Rydberg blockade on a 16-site patch of the honeycomb lattice, at detuning Δ = 6

16 atoms sit on a triangular grid of spacing 1 (dots are empty):
 .   .   .   1   .   .
   .   2   3   .   4   5
 .   6   .   7   8   .
   .   9  10   .  11   .
12  13   .  14  15   .
   .   .  16   .   .   .
A radius of 1.9 blockades 43 pairs. No such pair may be doubly excited. In units of half the Rabi frequency, H = −Σ σˣᵢ − Δk on the allowed configurations, where k counts excited atoms and Δ = 6. Bound the lowest energy E₀.

Bounds, including those on Hψ/ψ, ⟨k⟩ and the cliques' levels, are rounded outwards (lower ones down, upper ones up). Widths come from the printed bounds.

Keeping the blockade only inside the cliques {1,2,3,7}, {4,8,11}, {5}, {6,9,10,13}, {12}, {14,15,16} enlarges the space, which can only lower the energy. Each clique is then a superatom whose drive grows as √size, with lowest level −(6 + √(36 + 4×4))/2 > −6.606, −(6 + √(36 + 4×3))/2 > −6.465 and −(6 + √(36 + 4×1))/2 > −6.163, so E₀ ≥ −2×6.606 − 2×6.465 − 2×6.163 = −38.468.

Off-diagonal elements are ≤ 0, so E₀ ≥ min Hψ/ψ for any ψ > 0 (Barta). The N(k) configurations with k excitations leave at most F(k) atoms free to be excited. Take ψ = 2.4ᵏ. Then Hψ/ψ (last column) is lowest for an excited set that leaves the most free:
k | N | such a set | its free atoms | F | −k/2.4 − 6k − 2.4F ≥
0 | 1 | {} | {1…16} | 16 | −38.4
1 | 16 | {5} | {1,2,3,6,7,9…16} | 13 | −37.62
2 | 77 | {5,12} | {1,2,3,6,7,10,11,14,15,16} | 10 | −36.84
3 | 140 | {1,5,11} | {6,9,10,12,13,16} | 6 | −33.65
4 | 96 | {1,5,6,12} | {11,14,15,16} | 4 | −35.27
5 | 18 | {1,5,6,11,12} | {16} | 1 | −34.49
6 | 1 | {1,5,6,11,12,16} | {} | 0 | −38.5
So this ψ gives E₀ ≥ −38.50. From above, ψ = 18ᵏ weights the rows by N×324ᵏ, mostly k = 5 (5.26%) and k = 6 (94.65%). The unrounded weights give ⟨k⟩ ≥ 5.945, so E₀ ≤ −(6 + 2/18)⟨k⟩ ≤ −36.33.

Now let ψ be any function of k. Barta gives E₀ ≥ −37.11 if every ratio r(k) = ψ(k+1)/ψ(k) has F(k)r(k) ≤ 37.11 − 6k − k/r(k−1). Rounding each down:
  r(0) = 37.11/16 → 2.319
  r(1) = (37.11 − 6 − 1/2.319)/13 → 2.359
  r(2) = (37.11 − 12 − 2/2.359)/10 → 2.426
  r(3) = (37.11 − 18 − 3/2.426)/6 → 2.978
  r(4) = (37.11 − 24 − 4/2.978)/4 → 2.941
  r(5) = (37.11 − 30 − 5/2.941)/1 → 5.409
and finally 37.11 − 36 − 6/5.409 ≈ 0.00074 ≥ 0. This is a tridiagonal eigenproblem with squared off-diagonals (k+1)F(k) = 16, 26, 30, 24, 20, 6. Rayleigh's upper bound replaces F(k) by its mean (k+1)N(k+1)/N(k), giving 16, 2²×77/16 ≈ 19.3, 3²×140/77 ≈ 16.4, 4²×96/140 ≈ 11.0, 5²×18/96 ≈ 4.69, 6²×1/18 ≈ 2.00.

Or each excited atom brings its own factor:
atoms | neighbours | factor | true occupation ≈
5, 12 | 5: {4,8} | 5.68 | 0.97
1, 16 | 1: {2,3,4,7} | 5.66 | 0.97
2, 15 | 2: {1,3,6,7,9} | 0.34 | <0.0001
4, 13 | 4: {1,5,7,8,11} | 0.28 | <0.0001
6, 11 | 6: {2,3,9,10,13} | 5.67 | 0.97
3, 14 | 3: {1,2,6,7,8,10} | 0.34 | <0.0001
8, 9 | 8: {3,4,5,7,10,11,15} | 0.28 | <0.0001
7, 10 | 7: {1,2,3,4,8,9,10,11,14} | 0.28 | <0.0001
Of the 349 configurations, none is worse than the first of these three:
  none excited, all free: −2×5.66 − 4×0.34 − 6×0.28 − 2×5.68 − 2×5.67 ≥ −37.060
  {1,5,6,11,12,16} excited, none free: −36 − 2/5.66 − 2/5.68 − 2/5.67 ≥ −37.059
  {1,6,8,12,14} excited, none free: −30 − 1/5.66 − 1/5.67 − 1/0.28 − 1/5.68 − 1/0.34 ≥ −37.042
So E₀ ≥ −37.060, against −38.50 with one factor.

Barta's and Rayleigh's bounds, each optimized separately, with parameters counted after symmetry and widths relative to the 0.974521 that driving provably gains below −36:
  ψ(k), from the two tridiagonal eigenvalues (6 parameters): [−37.1092, −36.3368], 79%
  a factor per excited atom (8 parameters): [−37.0581, −36.9745], 8.6%
  × a function of k (13 parameters): [−36.9786, −36.9745], 0.42%
  × a factor per free atom (20 parameters, 0.1 s): [−36.974600, −36.974521], 0.0081%
  × pair factors at distance 2 in the blockade graph (45 parameters, 0.2 s): [−36.974541, −36.974521], 0.0021%
  eigenvector (all 349 configurations): [−36.974522, −36.974521]

Eigenvectors also give E₀ ≥ −35.5148 at Δ = 5.75 and −38.4374 at 6.25. By concavity in Δ, the ground state's ⟨k⟩ lies between 4(36.974521 − 35.5148) = 5.838884 and 4(38.4374 − 36.974521) = 5.851516. So a measurement finds the one maximum independent set with probability ≥ ⟨k⟩ − 5 ≥ 0.838884 (numerically 0.86).